Necessary and sufficient conditions for the well r e^(−r) to bind

In the continuum in three dimensions, H = −∇² − g v(r) (ħ = 1, mass ½), with v(r) = r e^(−r). For angular momenta ℓ = 0, 1, 2, 3, 4, 6 and 8, bound the coupling at which the first bound state appears.

Bounds and their coefficients are rounded outwards (lower bounds down, sufficient couplings up). The table of lower bounds and the errors come from the printed numbers.

With t = ln r and λ = ℓ + ½, a sector binds exactly when some w(t), which stands for √r times the radial function, has ∫(w′² + λ²w²) dt < g∫q w² dt, where q = r²v. Hölder's inequality and the sharp Sobolev inequality on the line then require g^p I(p) ≥ C(2λ)^(2p−1), with I(p) = ∫q^p dt and C = p^p Γ(p)²/((p − 1)^(p−1) Γ(2p)) (Glaser–Martin–Grosse–Thirring). p = 1 is Bargmann's condition.

I(1) = ∫ r²e^(−r) dr = 2, so g ≥ λ
I(5/4) = ∫ r^(11/4) e^(−5r/4) dr ≈ 1.91559, so g ≥ 1.5329λ^(6/5)
I(3/2) = ∫ r^(7/2) e^(−3r/2) dr = 35√6 √π/81 ≈ 1.87600, so g ≥ 1.6789λ^(4/3)
I(2) = ∫ r⁵e^(−2r) dr = 15/8 = 1.875, so g ≥ 1.6865λ^(3/2)
I(3) = ∫ r⁸e^(−3r) dr = 4480/2187 ≈ 2.04847, so g ≥ 1.5204λ^(5/3)
I(4) = ∫ r¹¹e^(−4r) dr = 155925/65536 ≈ 2.37923, so g ≥ 1.3815λ^(7/4)
I(6) = ∫ r¹⁷e^(−6r) dr = 14889875/4251528 ≈ 3.50224, so g ≥ 1.2107λ^(11/6)
p → ∞ is Hardy's bound. q peaks at r ≈ 3.00, where dq/dr = r²(3 − r)e^(−r) vanishes, and q ≤ 1929/1435 gives g ≥ 0.74390λ².

The resulting lower bounds on g are:
ℓ | p = 1 | 5/4 | 3/2 | 2 | 3 | 4 | 6 | ∞
0 | 0.500 | 0.6672 | 0.666 | 0.596 | 0.478 | 0.410 | 0.339 | 0.185
1 | 1.50 | 2.49 | 2.88 | 3.098 | 2.98 | 2.80 | 2.54 | 1.67
2 | 2.50 | 4.60 | 5.69 | 6.66 | 7.001 | 6.86 | 6.49 | 4.64
3 | 3.50 | 6.89 | 8.92 | 11.0 | 12.26 | 12.372 | 12.03 | 9.11
4 | 4.50 | 9.31 | 12.4 | 16.0 | 18.64 | 19.207 | 19.08 | 15.0
6 | 6.50 | 14.4 | 20.3 | 27.9 | 34.4 | 36.55 | 37.443 | 31.4
8 | 8.50 | 19.9 | 29.1 | 41.7 | 53.8 | 58.4 | 61.23 | 53.7

Martin's s-wave condition is g² ∫v dr ∫r²v dr ≥ 1. Here ∫v dr = 1 and ∫r²v dr = 6, so g ≥ 0.408.

Any trial w gives a sufficient coupling, the left side's integral over the right's. Calogero's has a kink at r = R, and the Sobolev optimizers are smooth.
ℓ = 0: √min(r/R, R/r) with R = 2.8 gives 1/1.30715, or 0.766. √sech(ln(r/2.7)) gives (3π/8)/1.72983, or 0.6811.
ℓ = 1: min(r/R, R/r)^(3/2) with R = 2.9 gives 3/0.72650, or 4.13. sech(3 ln(r/2.8)/2) gives 4/1.28265, or 3.1186.
ℓ = 2: min(r/R, R/r)^(5/2) with R = 2.9 gives 5/0.48831, or 10.24. sech²(5 ln(r/2.8)/4) gives 8/1.139004, or 7.0237.
ℓ = 3: min(r/R, R/r)^(7/2) with R = 3 gives 7/0.36378, or 19.3. sech³(7 ln(r/2.9)/6) gives (64/5)/1.03055, or 12.421.
ℓ = 4: min(r/R, R/r)^(9/2) with R = 3 gives 9/0.28864, or 31.2. sech³(3 ln(r/2.9)/2) gives (576/35)/0.852305, or 19.309.
ℓ = 6: min(r/R, R/r)^(13/2) with R = 3 gives 13/0.20330, or 64.0. sech⁵(13 ln(r/2.9)/10) gives (6656/231)/0.768853, or 37.477.
ℓ = 8: min(r/R, R/r)^(17/2) with R = 3 gives 17/0.15655, or 108.6. sech⁸(17 ln(r/2.9)/16) gives (32768/715)/0.742573, or 61.72.

A validated node count gives the true thresholds, and relative errors are measured from the middle of its interval. The table has them for the better upper bound and for the best finite p above. Its last columns share out the latter's loss, unless that is negligible, between the two inequalities, in the true state (uncertified).
ℓ | between | upper bound's error | p | its error | Hölder's share | Sobolev's
0 | 0.67668 and 0.67669 | 0.65% | 5/4 | 1.4% | 66% | 34%
1 | 3.11272 and 3.11273 | 0.19% | 2 | 0.47% | 73% | 27%
2 | 7.01717 and 7.01718 | 0.093% | 3 | 0.23% | 75% | 25%
3 | 12.4014 and 12.4015 | 0.16% | 4 | 0.24% | 66% | 34%
4 | 19.2698 and 19.2699 | 0.20% | 4 | 0.33% | 61% | 39%
6 | 37.4649 and 37.4650 | 0.032% | 6 | 0.059% | 70% | 30%
8 | 61.608 and 61.609 | 0.18% | 6 | 0.61% | 54% | 46%